A strict-correlation bound on the ground state of three electrons hopping on 11 sites of a simple cubic lattice

A finite lattice model has three spin-½ electrons, at most two per site. The sites are A (0,0,0), B (0,0,1), C (1,0,1), D (2,0,1), E (3,0,1), F (1,1,1), G (2,1,1), H (0,0,2), J (1,0,2), K (2,0,2), L (1,1,2). The Coulomb pair energy 100/r is rounded to w = 100, 71, 58, 50, 45, 41, 35, 33, 32 at squared distances r² = 1, 2, 3, 4, 5, 6, 8, 9, 10. A pair on one site has w = 150. A uniform field, adding 10 per unit of the first coordinate, gives the rounded site energies v = A 0, B 0, C 10, D 20, E 30, F 10, G 20, H 0, J 10, K 20, L 10. With n_i counting the particles on site i, the Hamiltonian is Ĥ = T + Σ v_i n_i + W, where W is the total repulsion and T hops with amplitude −t = −5 along the bonds AB, BC, BH, CD, CF, CJ, DE, DG, DK, FG, FL, HJ, JK, JL. E₀ is its lowest eigenvalue.

Bounds are rounded outwards (lower ones down, upper ones up). Gaps come from the printed numbers.

The pair energies are
    A   B   C   D   E   F   G   H   J   K   L
A 150 100  71  45  32  58  41  50  45  35  41
B     150 100  50  33  71  45 100  71  45  58
C         150 100  50 100  71  71 100  71  71
D             150 100  71 100  45  71 100  58
E                 150  45  71  32  45  71  41
F                     150 100  58  71  58 100
G                         150  41  58  71  71
H                             150 100  50  71
J                                 150 100 100
K                                     150  71
L                                         150

Upper bounds. Without hopping, the best configuration (list of occupied sites) is AEH, with repulsion 32 + 50 + 32 = 114 and site energy 30, so E₀ ≤ 144. A trial vector from diagonalizing 605 states of least |S_z| gives E₀ ≤ 139.63, with ⟨n⟩ = A 0.99, B 0.02, C 0.003, D 0.11, E 0.84, F 0.002, G 0.03, H 0.90, J 0.07, K 0.02, L 0.02 (rounding makes them total 3.01). Gaps are relative to the 4.37 that hopping gains.

Lower bounds. For any potential u, Ĥ = (T + Σ (v_i + u_i) n_i) + (W − Σ u_i n_i). The first part describes free fermions, and is at least the sum of its lowest filled levels, which are rounded down here. The second is classical, and is at least its minimum over the 275 configurations.
1. Take u = 0. The filled levels sum to −2·8.89 − 1.89 = −19.67. The classical minimum is 114, at AEH (tied with AEL). So E₀ ≥ 94.33 (gap 1037%).
2. Take u = −v, which leaves bare hopping. The filled levels sum to −2·14.73 − 8.20 = −37.66. The classical minimum is 114 + 30 = 144, at AEH. So E₀ ≥ 106.34 (gap 762%).
3. Take the mean field of the trial occupations, Σ_{j≠i} w_ij ⟨n_j⟩ + 75⟨n_i⟩, rounded and shifted: u = (16, 90, 59, 47, 0, 25, 16, 19, 50, 21, 16). The filled levels sum to 2·15.61 + 17.99 = 49.21. The classical minimum is 192 − 187 = 5, at BDJ. So E₀ ≥ 54.21 (gap 1955%).
4. Maximize over u, which is Kohn–Sham theory with the strictly correlated functional, and round: u = (29, 54, 68, 26, 0, 41, 18, 31, 39, 21, 24). The filled levels sum to 2·27.04 + 27.95 = 82.03. The classical minimum is 140 − 86 = 54, at ADH (tied with AEH, AEJ, AGH, AHK, BEF, BEL and CEH). So E₀ ≥ 136.03 (gap 82%).

Before u is rounded, mixtures of the free ground states and of the classical minima share one density, A 0.87, B 0.12, C 0.01, D 0.14, E 0.74, F 0.02, G 0.06, H 0.76, J 0.12, K 0.06, L 0.10 (uncertified). The determinant of the filled levels is itself a trial state, with energy at most 187.0, which is worse than not hopping at all. The gap of 3.60 has two sources: the trial vector lies 2.83 above step 4's sum of levels and 0.77 above its classical minimum. Eight of the vector's likeliest configurations are
configuration | repulsion W | Σu | W − Σu above its minimum | probability
AEH | 32 + 50 + 32 = 114 | 60 | 0 | 0.740
ADH | 45 + 50 + 45 = 140 | 86 | 0 | 0.103
AEJ | 32 + 45 + 45 = 122 | 68 | 0 | 0.066
AGH | 41 + 50 + 41 = 132 | 78 | 0 | 0.029
AHK | 50 + 35 + 50 = 135 | 81 | 0 | 0.015
AEL | 32 + 41 + 41 = 114 | 53 | 7 | 0.014
BEH | 33 + 100 + 32 = 165 | 85 | 26 | 0.0076
ABE | 100 + 32 + 33 = 165 | 83 | 28 | 0.0074

Changing the hopping, with u optimized anew and each gap relative to that hopping's gain:
t | E₀ ≥, with u = 0 | E₀ ≥, best u | E₀ ≤ | gap
2 | 107.5 | 142.884 | 143.358 | 74%
5 | 94.3 | 136.03 | 139.63 | 82%
20 | −9.1 | 46.82 | 74.27 | 39%
50 | −231.8 | −169.07 | −131.67 | 14%
200 | −1359.1 | −1290.63 | −1248.39 | 3.0%